Which occupied and virtual blocks of T1 and T2 matter: 8 electrons in 6 orbitals of adenine with its N7–H14 bond stretched to 2.10 Å

Adenine (C₅H₅N₅, SMILES Nc1ncnc2[nH]cnc12, with its heavy atoms numbered from the left), with its N7–H14 bond stretched from 1.01 to 2.10 Å. Bond lengths in Å: N5–C6 1.33; C8–N9 1.30; C2–C10, C6–C10 1.41. We keep 8 electrons in 6 localized RHF/6-31G orbitals, and freeze the other 62. Filled in the mean field: 1 = sp(N9), 2 = p(N7), 3 = π(C8–N9), 4 = π(C2–C10–C6). Empty: 5 = π*(C8–N9), 6 = π*(N5–C6–C10).

H = Σ h_pq E_pq + ½ Σ (pq|rs)(E_pq E_rs − δ_qr E_ps), where E_pq = a_p†a_q + b_p†b_q, and a and b annihilate up and down electrons. Our bounds are for this finite model, defined by these rounded integrals, with h_pq = h_qp, (pq|rs) = (qp|rs) = (rs|pq) and all others zero. Repulsion integrals under 12 were replaced by their mean field. All energies are in millihartree.
h11 = −3142, h22 = −2510, h33 = −2898, h44 = −2365, h55 = −2487, h66 = −1902, h23 = −1, h24 = 18, h25 = −93, h26 = −42, h34 = −201, h35 = 278, h36 = 122, h45 = 83, h46 = −51, h56 = −78
(11|11) = 744, (11|22) = 215, (11|33) = 477, (11|44) = 258, (11|55) = 434, (11|66) = 225, (22|22) = 557, (22|33) = 274, (22|44) = 244, (22|55) = 338, (22|66) = 339, (33|33) = 482, (33|44) = 266, (33|55) = 461, (33|66) = 248, (44|44) = 411, (44|55) = 261, (44|66) = 359, (55|55) = 482, (55|66) = 260, (66|66) = 446
(13|13) = 40, (15|15) = 35, (23|23) = 14, (25|25) = 55, (26|26) = 53, (34|34) = 15, (35|35) = 132, (36|36) = 17, (45|45) = 21, (46|46) = 74, (56|56) = 21
(11|23) = −24, (11|24) = −18, (11|25) = 54, (11|34) = 48, (11|35) = −152, (11|36) = −51, (11|45) = −37, (11|46) = 26, (11|56) = 45, (22|25) = −89, (22|26) = 89, (22|34) = −12, (22|35) = 46, (22|46) = −39, (22|56) = −56, (33|24) = −18, (33|25) = 56, (33|34) = 27, (33|35) = −54, (33|36) = −45, (33|45) = −42, (33|46) = 17, (33|56) = 19, (44|23) = −13, (44|26) = −34, (44|34) = 19, (44|35) = −23, (44|36) = 22, (44|45) = 40, (44|46) = 42, (44|56) = 26, (55|23) = 17, (55|24) = −19, (55|25) = 41, (55|26) = 28, (55|34) = 13, (55|36) = −41, (55|45) = −44, (55|46) = 12, (66|23) = −15, (66|24) = 26, (66|25) = −30, (66|26) = −32, (66|36) = 36, (66|45) = 27, (66|46) = −43
(13|15) = −35, (23|35) = 36, (24|46) = −21, (25|26) = −30, (25|36) = −13, (25|45) = −13, (25|56) = 18, (26|36) = −12, (26|56) = −18, (34|35) = −34, (34|46) = 19, (34|56) = 12, (35|56) = −35, (36|45) = 14, (45|46) = 12, (46|56) = 21

We want the energy E of the lowest singlet to within 1, using only some blocks of the three-index conditions. A block takes each factor from one class of the mean field's orbitals: occupied (o), {1,2,3,4}; virtual (v), {5,6}. The variational 2-RDM (two-electron reduced density matrix) lower bound, or bootstrap, is a semidefinite program. Its unknowns are the one- and two-body moments (expectation values), and it minimizes ⟨H⟩ under conditions that the true state meets. The moments that it finds, the minimizer, need not be those of any state. They can be taken real, and averaged over spin rotations and the changes of orbitals' signs that leave H unchanged. We start with the sum rules ⟨N⟩ = 8, ⟨E_pq N⟩ = 8⟨E_pq⟩ and ⟨S²⟩ = 0, and with ⟨O†O⟩ ≥ 0 for every O that removes two electrons (the P condition), adds two (Q) or moves one (G). At each step we try further conditions, shortlist them, and from that list keep the cheapest that meets the target, or else the cheapest that gains at least half as much as the best. A new block can be a matrix of its own, or share one with other blocks, which adds the entries between them. If it joins the last matrix that we kept, we count only the rise in cost.

For orbital 1, say, α1 = a1†a1, β1 = b1†b1, α1′ = 1 − α1, n1 = E11, m1 = 2 − n1, and z1 and d1 project on zero and double occupation. A configuration lists the number of electrons in each orbital. The upper bound comes from a truncated configuration-interaction (CI) trial state, here CISD (up to two electrons moved from 222200), at −12875.47. Its main configurations, with their weights rounded down, are 222200 95.8%, 220220 2.5%, 222002 0.50%, 202211 0.20%, 202202 0.19%, 202220 0.18%. We build several such states with the help of full CI, which is affordable here, and pick one with a small error. Full CI also guides the search, by showing how much is left to gain. Numbers are computed in floating point unless they are called proved. Proved bounds are rounded outwards. Unproved energies and gains can be off by 1 in their last digit, as we round them so that they add up. Working uses the printed numbers, an expectation value given without working uses the unrounded moments, and a 0 may be a small number rounded.

Step 1. P, Q and G give −12878.96, which leaves a gap of 3.49. We show a few of the moments, rounded, in units of 10⁻⁵. We mostly pick ones that differ a lot from the trial state's, or that a test below depends on.
moment | meaning | trial state | minimizer
d6 | π*(N5–C6–C10) doubly occupied | 769 | 1125
z3 | π(C8–N9) empty | 2514 | 2742
m2n5 | holes in p(N7) times electrons in π*(C8–N9) | 1307 | 2902
m3n6 | holes in π(C8–N9) times electrons in π*(N5–C6–C10) | 326 | 1516
n5n6 | electrons in π*(C8–N9) times electrons in π*(N5–C6–C10) | 408 | 2758
E53² | a pair from π(C8–N9) to π*(C8–N9) | −30978 | −32327
E64² | a pair from π(C2–C10–C6) to π*(N5–C6–C10) | −13974 | −16891
Against the trial state, the minimizer changes the terms of H that move no electrons by +6.8. Among the others, it saves most on moving a pair from π(C2–C10–C6) to π*(N5–C6–C10) (−2.2), then a pair from π(C8–N9) to π*(C8–N9) (−1.8), then a pair from p(N7) to π*(C8–N9) (−1.0).
With K = n5 + n6 electrons excited, ⟨K(K − 1)⟩/⟨K⟩ would be 1 for double excitations alone. It is 0.99 in the trial state and 1.46 in the minimizer, whose excitations come in larger bunches.

To find the numbered tests, we scan thousands of simple three-index inequalities at the minimizer, and pick a few that it breaks, favouring short ones with a large estimated gain.

Erdahl's T2 condition is ⟨O†O + OO†⟩ ≥ 0 for any sum O of products of a creator followed by two annihilators. The three-body terms cancel.
(1) This tests the amplitude for moving an electron from π(C8–N9) to π*(N5–C6–C10) with the T2 operators u = b3†a3a6, v = b6†a3a6 and w = b3†a2a3, writing (u,v) for ⟨u†v + vu†⟩.
(u,u) = ⟨α3β3′α6 + α3′β3α6′⟩ = ⟨α3′ − α3′β3′ − α3′α6 + β3′α6⟩ = 2889 − 2742 − 425 + 333 = 55
(v,v) = ⟨α3α6β6′ + α3′α6′β6⟩ = ⟨α6 − α3′α6 + α3′β6 − α6β6⟩ = 1346 − 425 + 333 − 1125 = 129
(w,w) = ⟨α2α3β3′ + α2′α3′β3⟩ = ⟨β3′ + α2′α3′ − α2′β3′ − α3′β3′⟩ = 2889 + 276 − 286 − 2742 = 137
(u,v) = ⟨b6†b3α3′ − b6†b3α6⟩ = 65 − (−61) = 126
(u,w) = ⟨a6†a2α3′ − a6†a2β3′⟩ = −232 − (−259) = 27
(v,w) = ⟨a6†b3†b6a2⟩ = 128
For O = 2u − 2v + w, (O,O) = 4(55) + 4(129) + 137 − 8(126) + 4(27) − 4(128) = −539, which is impossible. The trial state gives 606.

T1 is like T2, but for products of three annihilators.
(2) This tests the amplitude for moving a pair from π(C8–N9) to π*(C8–N9) with the T1 operators u = a2a5b5, v = a2a6b6 and w = a2a3b3.
(u,u) = ⟨α2α5β5 + α2′α5′β5′⟩ = ⟨α2′ − α2′α5 − α2′β5 + α5β5⟩ = 946 − 762 − 689 + 3179 = 2674
(v,v) = ⟨α2α6β6 + α2′α6′β6′⟩ = ⟨α2′ − α2′α6 − α2′β6 + α6β6⟩ = 946 − 691 − 669 + 1125 = 711
(w,w) = ⟨α2α3β3 + α2′α3′β3′⟩ = ⟨1 − α2′ − α3′ − β3′ + α2′α3′ + α2′β3′ + α3′β3′⟩ = 100000 − 946 − 2889 − 2889 + 276 + 286 + 2742 = 96580
(u,v) = ⟨a6†b6†b5a5⟩ = 489
(u,w) = ⟨a5†b5†b3a3⟩ = −16164
(v,w) = ⟨a6†b6†b3a3⟩ = −418
For O = 6u − 3v + w, (O,O) = 36(2674) + 9(711) + 96580 − 36(489) + 12(−16164) − 6(−418) = −9821, which is impossible. The trial state gives 9060.

A condition's cost is its number of Lagrange multipliers: one for an equation or inequality, and r(r + 1)/2 for each spin block with r rows, which makes 2034 for P, Q and G. Its least eigenvalue is that of its matrix at the current minimizer, in the moments' units, with a row for each distinct product of operators. Its gain is the rise in the bound when we add it and solve again.
condition | cost | least eigenvalue | gain
T1 on ooo | 220 | 95733 | 0.00
T1 on oov | 606 | −189 | 0.21
T1 on ovv | 146 | −113 | 0.05
T1 on vvv | 3 | 96243 | 0.00
T2 on o†oo | 2380 | −212 | 0.14
T2 on o†ov | 2608 | −310 | 0.48
T2 on o†vv | 146 | 95839 | 0.00
T2 on v†oo | 606 | 95734 | 0.00
T2 on v†ov | 664 | −146 | 0.11
T2 on v†vv | 39 | 117 | 0.00
We keep T2 on o†ov, and the gap falls to 3.01.

Step 2. The unit is now 10⁻⁴.
moment | meaning | trial state | minimizer
d6 | π*(N5–C6–C10) doubly occupied | 77 | 110
z3 | π(C8–N9) empty | 251 | 273
m3n6 | holes in π(C8–N9) times electrons in π*(N5–C6–C10) | 33 | 174
n5n6 | electrons in π*(C8–N9) times electrons in π*(N5–C6–C10) | 41 | 274
E53² | a pair from π(C8–N9) to π*(C8–N9) | −3098 | −3220
⟨K(K − 1)⟩/⟨K⟩ is 1.46, against 0.99 in the trial state.

(3) This tests the amplitude for moving an electron from π(C8–N9) to π*(N5–C6–C10) with the T2 operators u = b3†a3a6, v = b6†a3a6 and w = b6†a3a5.
(u,u) = ⟨α3β3′α6 + α3′β3α6′⟩ = ⟨α3′ − α3′β3′ − α3′α6 + β3′α6⟩ = 293 − 273 − 50 + 37 = 7
(v,v) = ⟨α3α6β6′ + α3′α6′β6⟩ = ⟨α6 − α3′α6 + α3′β6 − α6β6⟩ = 137 − 50 + 37 − 110 = 14
(w,w) = ⟨α3α5β6′ + α3′α5′β6⟩ = ⟨α5 − α3′α5 + α3′β6 − α5β6⟩ = 345 − 285 + 37 − 74 = 23
(u,v) = ⟨b6†b3α3′ − b6†b3α6⟩ = 4 − (−11) = 15
(u,w) = ⟨−a6†b6†b3a5⟩ = 0
(v,w) = ⟨a6†a5 − a6†a5α3′ − a6†a5β6⟩ = −11 − 5 − (−3) = −13
For O = 2u − 2v − w, (O,O) = 4(7) + 4(14) + 23 − 8(15) − 4(0) + 4(−13) = −65, which is impossible. The trial state gives 52.

From here on we list a block on its own only if its least eigenvalue is negative, and among the six lowest for single blocks. We try only a few shared matrices: up to five that add a block to the last matrix that we kept and, from step 3, up to two that pair new blocks of the other type, T1 or T2. Where there are more to choose from, we compare their least eigenvalues, and favour low ones. We solve with 14 conditions, and list 8.
condition | cost | least eigenvalue | gain
T1 on oov | 606 | −2.4 | 0.01
T2 on o†oo | 2380 | −3.9 | 0.01
T2 on v†ov | 664 | −0.08 | 0.00
T2 on o†ov and o†oo in one matrix | 7244 | −14 | 0.35
T2 on o†ov and o†vv in one matrix | 1298 | −2.3 | 0.05
T2 on o†ov and v†oo in one matrix | 3038 | −26 | 0.66
T2 on o†ov and v†ov in one matrix | 3224 | −24 | 1.05
T2 on o†ov and v†vv in one matrix | 615 | −4.0 | 0.04
The last addition has cut the gain of T1 on oov from 0.21 to 0.01. We keep T2 on o†ov and v†oo in one matrix, and the gap falls to 2.35.

Step 3.
moment | meaning | trial state | minimizer
n6 | electrons in π*(N5–C6–C10) | 197 | 267
z3 | π(C8–N9) empty | 251 | 271
n5n6 | electrons in π*(C8–N9) times electrons in π*(N5–C6–C10) | 41 | 157
E64² | a pair from π(C2–C10–C6) to π*(N5–C6–C10) | −1397 | −1583
E63n6 | an electron from π(C8–N9) to π*(N5–C6–C10), times electrons in π*(N5–C6–C10) | −3 | −21
⟨K(K − 1)⟩/⟨K⟩ is 1.20, against 0.99 in the trial state.

(4) This tests the amplitude for moving an electron from π(C8–N9) to π*(N5–C6–C10) with the T2 operators u = b3†a3a6, v = b6†a3a6 and w = b5†a3a6.
(u,u) = ⟨α3β3′α6 + α3′β3α6′⟩ = ⟨α3′ − α3′β3′ − α3′α6 + β3′α6⟩ = 290 − 271 − 32 + 22 = 9
(v,v) = ⟨α3α6β6′ + α3′α6′β6⟩ = ⟨α6 − α3′α6 + α3′β6 − α6β6⟩ = 133 − 32 + 22 − 103 = 20
(w,w) = ⟨α3β5′α6 + α3′β5α6′⟩ = ⟨α6 + α3′β5 − α3′α6 − β5α6⟩ = 133 + 278 − 32 − 48 = 331
(u,v) = ⟨b6†b3α3′ − b6†b3α6⟩ = 5 − (−10) = 15
(u,w) = ⟨b5†b3α3′ − b5†b3α6⟩ = −28 − (−4) = −24
(v,w) = ⟨b6†b5α3′ − b6†b5α6⟩ = 9 − (−6) = 15
For O = 9u − 6v + w, (O,O) = 81(9) + 36(20) + 331 − 108(15) + 18(−24) − 12(15) = −452, which is impossible. The trial state gives 678.

We solve with 14 conditions, and list 6.
condition | cost | least eigenvalue | gain
T2 on o†ov, v†oo and o†oo in one matrix | 9580 | −11 | 0.40
T2 on o†ov, v†oo and o†vv in one matrix | 1858 | −1.7 | 0.08
T2 on o†ov, v†oo and v†ov in one matrix | 4440 | −18 | 1.02
T2 on o†ov, v†oo and v†vv in one matrix | 895 | −6.3 | 0.15
T1 on oov and ovv in one matrix | 1312 | −17 | 0.40
T1 on ooo and ovv in one matrix | 702 | −9.9 | 0.14
We keep T2 on o†ov, v†oo and v†ov in one matrix, and the gap falls to 1.33.

Step 4.
moment | meaning | trial state | minimizer
n5 | electrons in π*(C8–N9) | 617 | 657
n6 | electrons in π*(N5–C6–C10) | 197 | 241
n5n6 | electrons in π*(C8–N9) times electrons in π*(N5–C6–C10) | 41 | 92
E53² | a pair from π(C8–N9) to π*(C8–N9) | −3098 | −3178
E64² | a pair from π(C2–C10–C6) to π*(N5–C6–C10) | −1397 | −1514
Against the trial state, the minimizer changes the terms of H that move no electrons by +3.97. Among the others, it saves most on moving a pair from π(C8–N9) to π*(C8–N9) (−1.06), then a pair from π(C2–C10–C6) to π*(N5–C6–C10) (−0.86), then an electron from p(N7) to π*(N5–C6–C10) (−0.53).

We solve with 12 conditions, and list 5.
condition | cost | least eigenvalue | gain
T2 on o†ov, v†oo, v†ov and o†oo in one matrix | 12012 | −5.8 | 0.39
T2 on o†ov, v†oo, v†ov and o†vv in one matrix | 2434 | −3.5 | 0.17
T2 on o†ov, v†oo, v†ov and v†vv in one matrix | 1183 | −6.0 | 0.24
T1 on ooo and ovv in one matrix | 702 | −5.1 | 0.12
T1 on oov and ovv in one matrix | 1312 | −3.1 | 0.03
We keep T2 on o†ov, v†oo, v†ov and o†oo in one matrix, and the gap falls to 0.94.

T2′ extends T2 by letting each of its two squares add its own single annihilators, on any of the same orbitals, to O.
These four additions cost 22098, and meet the target. For comparison, P, Q and G would leave 1.40 with all of T1 at a cost of 2695, or 0.74 with all of T2′ at a cost of 30201.

For the conditions that we kept, the Lagrange multipliers write H as a constant plus terms with nonnegative expectation values (a sum-of-squares certificate, too long to print). Rounding them and the trial state, checking in exact arithmetic and rounding the result outwards proves −12876.41 ≤ E ≤ −12875.46.
Evaluating the certificate in the trial state shows where the remaining gap is, rounded so as to add up: 0.08 in P, 0.39 in Q, 0.06 in G and 0.41 in T2 on o†ov, v†oo, v†ov and o†oo in one matrix. Full CI gives −12876.19, so 0.72 of the gap is the trial state's own error.